Casimir bounds for Cr₈Fe₄ as a 12-site fragment of the face-centred cubic lattice

Sites 1, 3, 5, 6, 8, 9, 10, 12 are Cr³⁺ (s = 3/2); sites 2, 4, 7, 11 are Fe³⁺ (s = 5/2). H = Σ J Sᵢ·Sⱼ over 25 bonds (model values, cm⁻¹):
J = 12 on 1–5, 1–8, 1–10, 3–6, 3–9, 3–12, 5–8, 5–10, 6–9, 6–12, 8–10, 9–12
J = 10 on 1–4, 2–5, 2–6, 2–8, 2–9, 2–11, 3–7, 4–10, 5–11, 6–11, 7–12, 8–11, 9–11
Bound E₀, the lowest of its 8.5×10⁷ energies, by splitting H into solvable pieces.

Bounds are rounded outwards (lower ones down, upper ones up). Gaps, the slack and its shares come from the printed numbers.

If H is a sum of pieces, E₀ is at least the sum of their lowest eigenvalues. S(A) sums the spins on the sites A, so S(A)² = Σ s(s+1) + 2Σ Sᵢ·Sⱼ. Two such spins of sizes a and b, coupled to c (written a ⊗ b → c), have S(A)·S(B) = [c(c+1) − a(a+1) − b(b+1)]/2. Images are under the 64 symmetries generated by (1 10), (6 9), (3 12), (1 3)(4 7)(5 6)(8 9)(10 12) and (2 11).

Minimizing each bond, E₀ ≥ −12×10×(3/2)×(5/2 + 1) − 12×12×(3/2)×(3/2 + 1) − 10×(5/2)×(5/2 + 1) = −1257.5. That would need S₂·S(5,6,8,9,11) = −4×5.25 − 8.75 = −29.75, below its minimum −23.75.

A star is a site with some of its neighbours. A linear program shares the couplings among stars:
  5 S₂·S(5,6,8,9,11) ≥ −5×(5/2)×(17/2 + 1) = −118.75; likewise S₁₁·S(2,5,6,8,9)
  5 S₅·S(1,2,8,10,11) ≥ −5×(3/2)×(19/2 + 1) = −78.75; likewise S₆·S(2,3,9,11,12), S₈·S(1,2,5,10,11) and S₉·S(2,3,6,11,12)
  6 S₁·S(4,5,8,10) ≥ −6×(3/2)×(7 + 1) = −72; likewise S₃·S(6,7,9,12), S₁₀·S(1,4,5,8) and S₁₂·S(3,6,7,9)
  S₅·S(1,8,10) ≥ −(3/2)×(9/2 + 1) = −8.25; likewise S₆·S(3,9,12), S₈·S(1,5,10) and S₉·S(3,6,12)
  4 S₄·S(1,10) ≥ −4×(5/2)×(3 + 1) = −40; likewise S₇·S(3,12)
Pairs in several pieces get their full J: 6 + 4 = 10 on 1–4; 6 + 5 + 1 = 12 on 1–5; 2×6 = 12 on 1–10; 2×5 = 10 on 2–5, 2–11; 2×5 + 2×1 = 12 on 5–8 (and pairs equivalent by symmetry). So E₀ ≥ −2×118.75 − 4×78.75 − 4×72 − 4×8.25 − 2×40 = −953.5. No weights do better: ⟨Sᵢ·Sⱼ⟩ = −5 on 1–4; −2.375 on 1–5; −2.25 on 1–10; −3.75 on 2–5; −8.75 on 2–11; −3.5 on 5–8 (and images) obeys all such inequalities at this energy. But it makes S(2,5,8,11)² = 25 + 2×(−4×3.75 − 8.75 − 3.5) = −29.5, below its minimum 0.

Adding triangles and tetrahedra:
  4 S₅·S(1,2,10,11) ≥ −4×(3/2)×(8 + 1) = −54; likewise S₆·S(2,3,11,12), S₈·S(1,2,10,11) and S₉·S(2,3,11,12)
  3 S₁·S(4,5,8) ≥ −3×(3/2)×(11/2 + 1) = −29.25; likewise S₃·S(6,7,9), S₁₀·S(4,5,8) and S₁₂·S(6,7,9)
  2.5 S(1,5,8,10)² ≥ 0; likewise S(3,6,9,12)²
  2.5 S(2,5,8,11)² ≥ 0; likewise S(2,6,9,11)²
  3.5 S(1,4,10)² ≥ 3.5×(1/2)×(3/2) = 2.625; likewise S(3,7,12)²
  0.5 S(2,5,8)² ≥ 0.5×(1/2)×(3/2) = 0.375; likewise S(2,6,9)², S(5,8,11)² and S(6,9,11)²
Pairs in several pieces get their full J: 7 + 3 = 10 on 1–4; 5 + 4 + 3 = 12 on 1–5; 7 + 5 = 12 on 1–10; 5 + 4 + 1 = 10 on 2–5; 2×5 = 10 on 2–11; 2×5 + 2×1 = 12 on 5–8 (and pairs equivalent by symmetry). Subtract the squares' s(s+1) terms, 48×3.75 + 19×8.75 = 346.25. So E₀ ≥ −4×54 − 4×29.25 + 2×2.625 + 4×0.375 − 346.25 = −672.5. Bicliques such as S(2,11)·S(5,6,8,9) gain nothing.

S(A)², S(B)² and S(A)·S(B) commute, so mixed pieces are solvable too, bonded or not:
  8 S(2,11)·S(5,6,8,9) + 5 S(2,11)² + 3 S(5,6,8,9)² is least at 5 ⊗ 6 → 1: 8×(−35) + 5×30 + 3×42 = −4
  2 S(5,8)·S(1,2,10,11) + 3 S(5,8)² is least at 3 ⊗ 8 → 5: 2×(−27) + 3×12 = −18 [2 images]
  10 S(1,10)·S(4,5,8) + 6 S(1,10)² is least at 3 ⊗ 11/2 → 5/2: 10×(−19.5) + 6×12 = −123 [2 images]
  −6 S₅·S₆ ≥ −6×(3/2)×(3/2) = −13.5; likewise S₅·S₉, S₆·S₈ and S₈·S₉
Pairs in several pieces get their full J: 10 + 2 = 12 on 1–5; 8 + 2 = 10 on 2–5; 6 − 6 = 0 on 5–6; 2×6 = 12 on 5–8 (and pairs equivalent by symmetry). Subtract the squares' s(s+1) terms, 10×8.75 + 48×3.75 = 267.5. So E₀ ≥ −4 − 2×18 − 2×123 − 4×13.5 − 267.5 = −607.5.

Any state's mean energy bounds E₀ from above. A collinear state with 4…9 down frustrates 1–10, 2–11, 3–12, 5–8, 6–9 and gives −12×37.5 − 8×27 + 4×27 + 62.5 = −495.5. In a coupled state Sᵢ acts as gᵢS(A) (projection theorem), with g = 1 at first. Joining A to B adds the energy K times the product S(A)·S(B), where K = Σ J gᵢgⱼ over the bonds between them:
  Align S(1,10) to 3: g = 1/2, inner bonds 12×2.25 = 27.
  Align S(2,11) to 5: g = 1/2, inner bonds 10×6.25 = 62.5.
  Align S(3,12) to 3: g = 1/2, inner bonds 12×2.25 = 27.
  Align S(4,5,8) to 11/2: g = 3/11 for s = 3/2 and 5/11 for s = 5/2, inner bonds 12×2.25 = 27.
  Align S(6,7,9) to 11/2: g = 3/11 for s = 3/2 and 5/11 for s = 5/2, inner bonds 12×2.25 = 27.
  S(1,10) with S(4,5,8), 3 ⊗ 11/2 → 5/2: product (8.75 − 12 − 35.75)/2 = −19.5, K = 2×10×(5/11)×(1/2) + 4×12×(3/11)×(1/2) = 122/11, energy −2379/11; g scales by (12 − 19.5)/8.75 = −6/7 and 13/7.
  S(3,12) with S(6,7,9), 3 ⊗ 11/2 → 5/2: product (8.75 − 12 − 35.75)/2 = −19.5, K = 4×12×(3/11)×(1/2) + 2×10×(5/11)×(1/2) = 122/11, energy −2379/11; g scales by (12 − 19.5)/8.75 = −6/7 and 13/7.
  S(1,4,5,8,10) with S(3,6,7,9,12), 5/2 ⊗ 5/2 → 5: product (30 − 8.75 − 8.75)/2 = 6.25, K = 0, energy 0; g scales by 1/2 and 1/2.
  S(1,3…10,12) with S(2,11), 5 ⊗ 5 → 0: product (0 − 30 − 30)/2 = −30, K = 8×10×(39/154)×(1/2) = 780/77, energy −23400/77.
So E₀ ≤ 4×27 + 62.5 − 2×2379/11 − 23400/77 < −565.94, with S = 0.

method | certified E₀ | relative gap to −584.31
25 bonds | ≥ −1257.50 | 115%
+ 202 stars | ≥ −953.50 | 63%
+ 22 triangles and tetrahedra | ≥ −672.50 | 15%
+ 45 bicliques | ≥ −672.50 | 15%
9 pieces as above | ≥ −607.50 | 4.0%
SDP, ⟨O†O⟩ ≥ 0 for O linear in the spins (15 moments, <0.1 s) | ≥ −779.89 | 33%
SDP, O quadratic (261 moments, 0.3 s) | ≥ −585.09 | 0.13%
collinear | ≤ −495.50 | 15%
coupled | ≤ −565.94 | 3.1%
matrix-product state (80 multiplets kept, S = 0, 2 s) | ≤ −584.31 | 0

Uncertified ⟨Sᵢ·Sⱼ⟩, averaged over images, in the matrix-product state (coupled state in brackets): −4.62 (−4.43) on 1–4, −2.47 (−2.66) on 1–5, 2.25 (2.25) on 1–10, −4.16 (−3.80) on 2–5, 6.25 (6.25) on 2–11, 2.25 (2.25) on 5–8. The last split's slack, −584.31 + 607.5 = 23.19, divides among its pieces by how far their means in that state (from unrounded correlations) exceed their minima:
piece | mean | minimum | share with images
8 S(2,11)·S(5,6,8,9) + 5 S(2,11)² + 3 S(5,6,8,9)² | 6.15 | −4 | 44%
10 S(1,10)·S(4,5,8) + 6 S(1,10)² | −119.2 | −123 | 33%
−6 S₅·S₆ | −12.61 | −13.5 | 15%
2 S(5,8)·S(1,2,10,11) + 3 S(5,8)² | −17.05 | −18 | 8%